Grand potential of free fermions on the triangular lattice with two types of bond at T = 1

The infinite triangular lattice has a site at each integer (r₁,r₂). Sites that differ by (1,0) or (0,1) share a bond of type 1, and those that differ by (1,−1) share a bond of type 2. Spinless fermions hop with the one-particle matrix h, whose elements are −2 on type 1 and −1 on type 2, with site energies 2 measured from the chemical potential. With Boltzmann's constant 1, bound W = 1 − T ln 2 − Ω, where Ω is the grand potential per site.

Bounds are rounded outwards (lower ones down, upper ones up), and the gaps between them come from the printed numbers.

Over h's eigenvalues ε, Ω = ⟨ε⟩/2 − T⟨ln 2cosh(ε/2T)⟩. So W is the mean of g(x) = ln cosh((1/2)√x) over the spectrum of x = h². As a sum of T ln(1 + x/ν²) over Matsubara frequencies ν, g has derivatives of alternating sign. The largest absolute row sum of h is 12, so x ≤ 144.

Summing the squares in a row of hᵏ gives the diagonal of h²ᵏ.
h²: 5×2² + 2×1² = 22; h⁴: 22² + 2×8² + 14×4² + 2×1² = 838; h⁶: 4×84² + 68² + 6×24² + 2×18² + 2×15² + 4×12² + 4×8² + 8×6² + 2×1² = 38524; h⁸: 838² + 2×480² + 2×280² + 8×232² + 4×168² + 2×96² + 8×64² + 4×56² + 2×40² + 8×32² + 2×28² + 4×24² + 8×16² + 4×8² + 2×1² = 1944646.

For k = 0, 1, …, the moments mₖ = ⟨xᵏ⟩ begin 1, 22, 838, 38524, 1944646, 103565332, 5706422044, 321864657976. The means of (144 − x)xᵏ begin 122, 2330, 82148, 3602810, 176463692, 9206985764.

A Gauss, Radau or Lobatto rule replaces the spectrum by a few weighted nodes with the same moments up to order K, fixing none, one or both ends of x's range as nodes. The others are the roots of a polynomial that is orthogonal under the weight which vanishes at those ends. The rule integrates a Hermite interpolant of g, whose remainder has one sign, so rules with a node at 0 give lower bounds and the others upper bounds.
K = 1: Lobatto gives (61/72) g(0) + (11/72) g(144), so W ≥ 0.810.
   Gauss gives g(22), so W ≤ 1.662.
K = 2: Radau gives (177/419) g(0) + (242/419) g(419/11), so W ≥ 1.383.
   Radau gives 0.9768 g(1165/61) + (177/7619) g(144) ≈ 1.470 + 0.123, so W ≤ 1.593.
K = 3: Lobatto gives 0.3883 g(0) + 0.6077 g(35.26) + 0.003982 g(144) ≈ 0 + 1.3846 + 0.0211, so W ≥ 1.405.
   Gauss, from the roots of 59x² − 3348x + 24214, gives 0.6604 g(8.508) + 0.33959 g(48.238) ≈ 0.5402 + 0.9442, so W ≤ 1.485.
K = 4: Radau, from the roots of 12107x² − 874925x + 12126231, gives 0.2493 g(0) + 0.52226 g(18.697) + 0.2284 g(53.57) ≈ 0 + 0.7740 + 0.6777, so W ≥ 1.451.
   Radau, from the roots of 382763x² − 20678165x + 137187783, gives 0.6316 g(7.745) + 0.3678 g(46.28) + 0.0005933 g(144) ≈ 0.479 + 0.997 + 0.003, so W ≤ 1.479.
K = 5: Lobatto, from the roots of x² − 69.975x + 920.82, gives 0.23715 g(0) + 0.51630 g(17.57) + 0.24646 g(52.40) + 8.5662×10⁻⁵ g(144) ≈ 0 + 0.732 + 0.721 + 0.0005, so W ≥ 1.453.
   Gauss, from the roots of 1007849x³ − 88749986x² + 1912656609x − 6532332006, gives 0.4447 g(4.192) + 0.3857 g(27.37) + 0.1696 g(56.50) ≈ 0.201 + 0.744 + 0.520, so W ≤ 1.465.

Gaps are relative to the last row's midpoint, W ≈ 1.46, and some odd K are skipped.
K | W ≥ | W ≤ | gap/W
6 | 1.4593 | 1.4636 | 0.29%
7 | 1.4596 | 1.4614 | 0.12%
8 | 1.46048 | 1.46119 | 0.049%
10 | 1.46069 | 1.46082 | 0.0089%
12 | 1.460728 | 1.460751 | 0.0016%
14 | 1.4607346 | 1.4607389 | 0.00029%
16 | 1.46073589 | 1.46073670 | 5.5×10⁻⁵%
These rules and 20 exact moments took 0.1 s. The high-temperature series begins with about 2.750 − 4.365 + 13.38 − 51.24 ≈ −39.48, with growing terms. Over a range of T, K = 8 gives:
T | W ≥ | W ≤
4 | 0.629894 | 0.629895
2 | 1.050273 | 1.050278
1 | 1.46048 | 1.46119
1/2 | 1.7361 | 1.7457
1/4 | 1.884 | 1.912

The derivatives of ½√x tanh(√x/2T) and of √x alternate too. At K = 16, the first gives the energy −0.9693598 ≤ ⟨H − μN⟩ ≤ −0.9693499 per site, hence for the entropy s = (⟨H − μN⟩ − Ω)/T, 0.184523 ≤ s ≤ 0.184534. The second gives −1.071 ≤ Ω ≤ −1.056 at T = 0.